Local energies for the quantum dimer model on a graph of ten sites and 17 bonds

The bonds ⟨ij⟩ are 1–2, 1–3, 2–3, 2–4, 3–4, 3–5, 3–6, 4–6, 4–7, 4–8, 5–6, 6–8, 7–8, 7–9, 8–9, 8–10, 9–10. The states are the coverings of all sites by disjoint bonds. Each way of re-pairing two dimers has amplitude −t, and adds v to the energy of the covering that allows it. Enclose the lowest eigenvalue E₀ for
  (a) t = 1; v = −1
  (b) t = 1; v = 0
  (c) t = 3; v = 2

Bounds are rounded outwards (lower ones down, upper ones up). Percentages come from the rounded numbers as printed.

(a) No off-diagonal element is positive, so by Perron–Frobenius some ground state is nonnegative and has every symmetry. The amplitudes are ψ₁ on [1–2 3–4 5–6 7–8 9–10], ψ₂ on [1–2 3–4 5–6 7–9 8–10], ψ₃ on [1–2 3–5 4–6 7–8 9–10], ψ₄ on [1–2 3–5 4–6 7–9 8–10], ψ₅ on [1–2 3–5 4–7 6–8 9–10], ψ₆ on [1–3 2–4 5–6 7–8 9–10], ψ₇ on [1–3 2–4 5–6 7–9 8–10]. On the amplitudes, H acts as
  (Hψ)₁ = −3ψ₁ − ψ₂ − ψ₃ − ψ₆
  (Hψ)₂ = −ψ₁ − 3ψ₂ − ψ₄ − ψ₇
  (Hψ)₃ = −ψ₁ − 3ψ₃ − ψ₄ − ψ₅
  (Hψ)₄ = −ψ₂ − ψ₃ − 2ψ₄
  (Hψ)₅ = −ψ₃ − ψ₅
  (Hψ)₆ = −ψ₁ − 2ψ₆ − ψ₇
  (Hψ)₇ = −ψ₂ − ψ₆ − 2ψ₇
The row sums are −6, −6, −6, −4, −2, −4, −4, so E₀ ≥ −6 (Gershgorin).

For any positive ψ, the lowest level is a weighted average of the entry-by-entry ratios Hψ/ψ, as the overlap of ψ with that nonnegative ground state shows. So the least ratio is a lower bound (Barta), while ⟨H⟩ is an upper bound. ψ = (5, 5, 4, 3, 1, 3, 3) gives Hψ = (−27, −26, −21, −15, −5, −14, −14), with ratios of about −5.4, −5.2, −5.25, −5, −5, −4.67, −4.67. The least gives E₀ ≥ −27/5 = −5.4, and ⟨H⟩ = (−135 − 130 − 84 − 45 − 5 − 42 − 42)/(25 + 25 + 16 + 9 + 1 + 9 + 9) = −483/94 ≤ −5.1382.

ψ = (11, 10, 9, 6, 3, 5, 5) gives Hψ = (−57, −52, −47, −31, −12, −26, −25), with ratios of about −5.18, −5.2, −5.22, −5.17, −4, −5.2, −5. The least gives E₀ ≥ −47/9 ≥ −5.2223, and ⟨H⟩ = (−627 − 520 − 423 − 186 − 36 − 130 − 125)/(121 + 100 + 81 + 36 + 9 + 25 + 25) = −2047/397 ≤ −5.1561.

ψ = (81, 74, 65, 44, 16, 37, 35) gives Hψ = (−419, −382, −336, −227, −81, −190, −181), with ratios of about −5.17, −5.16, −5.17, −5.16, −5.06, −5.14, −5.17. The least gives E₀ ≥ −419/81 ≥ −5.1729, and ⟨H⟩ = (−33939 − 28268 − 21840 − 9988 − 1296 − 7030 − 6335)/(6561 + 5476 + 4225 + 1936 + 256 + 1369 + 1225) = −4529/877 ≤ −5.1641.

Hence −5.1729 ≤ E₀ ≤ −5.1641, a gap of 0.41% of the trial energy's depth below the best unsymmetrized configuration (at −3). Numerically (uncertified) E₀ ≈ −5.16425, so the lower bound has 98% of the slack.

(b) Now
  (Hψ)₁ = −ψ₂ − ψ₃ − ψ₆
  (Hψ)₂ = −ψ₁ − ψ₄ − ψ₇
  (Hψ)₃ = −ψ₁ − ψ₄ − ψ₅
  (Hψ)₄ = −ψ₂ − ψ₃
  (Hψ)₅ = −ψ₃
  (Hψ)₆ = −ψ₁ − ψ₇
  (Hψ)₇ = −ψ₂ − ψ₆
The row sums are −3, −3, −3, −2, −1, −2, −2, so E₀ ≥ −3.

ψ = (6, 6, 5, 5, 2, 4, 4) gives Hψ = (−15, −15, −13, −11, −5, −10, −10), with ratios −2.5, −2.5, −2.6, −2.2, −2.5, −2.5, −2.5. The least gives E₀ ≥ −13/5 = −2.6, and ⟨H⟩ = (−90 − 90 − 65 − 55 − 10 − 40 − 40)/(36 + 36 + 25 + 25 + 4 + 16 + 16) = −195/79 ≤ −2.4683.

ψ = (12, 12, 10, 9, 4, 8, 8) gives Hψ = (−30, −29, −25, −22, −10, −20, −20), with ratios of about −2.5, −2.42, −2.5, −2.44, −2.5, −2.5, −2.5. The least gives E₀ ≥ −5/2 = −2.5, and ⟨H⟩ = (−360 − 348 − 250 − 198 − 40 − 160 − 160)/(144 + 144 + 100 + 81 + 16 + 64 + 64) = −1516/613 ≤ −2.4730.

ψ = (82, 79, 69, 60, 28, 55, 54) gives Hψ = (−203, −196, −170, −148, −69, −136, −134), with ratios of about −2.48, −2.48, −2.46, −2.47, −2.46, −2.47, −2.48. The least gives E₀ ≥ −67/27 ≥ −2.4815, and ⟨H⟩ = (−16646 − 15484 − 11730 − 8880 − 1932 − 7480 − 7236)/(6724 + 6241 + 4761 + 3600 + 784 + 3025 + 2916) ≤ −2.4736.

Hence −2.4815 ≤ E₀ ≤ −2.4736, a gap of 0.32% of the trial energy's depth below the best unsymmetrized configuration (at 0). Numerically E₀ ≈ −2.47367, so the lower bound has over 99% of the slack.

(c) Now
  (Hψ)₁ = 6ψ₁ − 3ψ₂ − 3ψ₃ − 3ψ₆
  (Hψ)₂ = −3ψ₁ + 6ψ₂ − 3ψ₄ − 3ψ₇
  (Hψ)₃ = −3ψ₁ + 6ψ₃ − 3ψ₄ − 3ψ₅
  (Hψ)₄ = −3ψ₂ − 3ψ₃ + 4ψ₄
  (Hψ)₅ = −3ψ₃ + 2ψ₅
  (Hψ)₆ = −3ψ₁ + 4ψ₆ − 3ψ₇
  (Hψ)₇ = −3ψ₂ − 3ψ₆ + 4ψ₇
The row sums are −3, −3, −3, −2, −1, −2, −2, so E₀ ≥ −3.

ψ = (6, 6, 6, 6, 4, 5, 5) gives Hψ = (−15, −15, −12, −12, −10, −13, −13), with ratios −2.5, −2.5, −2, −2, −2.5, −2.6, −2.6. The least gives E₀ ≥ −13/5 = −2.6, and ⟨H⟩ = (−90 − 90 − 72 − 72 − 40 − 65 − 65)/(36 + 36 + 36 + 36 + 16 + 25 + 25) = −247/105 ≤ −2.3523.

ψ = (16, 16, 15, 15, 11, 14, 14) gives Hψ = (−39, −39, −36, −33, −23, −34, −34), with ratios of about −2.44, −2.44, −2.4, −2.2, −2.09, −2.43, −2.43. The least gives E₀ ≥ −39/16 = −2.4375, and ⟨H⟩ = (−624 − 624 − 540 − 495 − 253 − 476 − 476)/(256 + 256 + 225 + 225 + 121 + 196 + 196) = −3488/1475 ≤ −2.3647.

ψ = (53, 53, 48, 48, 33, 47, 47) gives Hψ = (−126, −126, −114, −111, −78, −112, −112), with ratios of about −2.38, −2.38, −2.375, −2.31, −2.36, −2.38, −2.38. The least gives E₀ ≥ −112/47 ≥ −2.3830, and ⟨H⟩ = (−6678 − 6678 − 5472 − 5328 − 2574 − 5264 − 5264)/(2809 + 2809 + 2304 + 2304 + 1089 + 2209 + 2209) ≤ −2.3681.

Hence −2.3830 ≤ E₀ ≤ −2.3681, a gap of 0.34% of the trial energy's depth below the best unsymmetrized configuration (at 2). Numerically E₀ ≈ −2.3683, so the lower bound has 99% of the slack.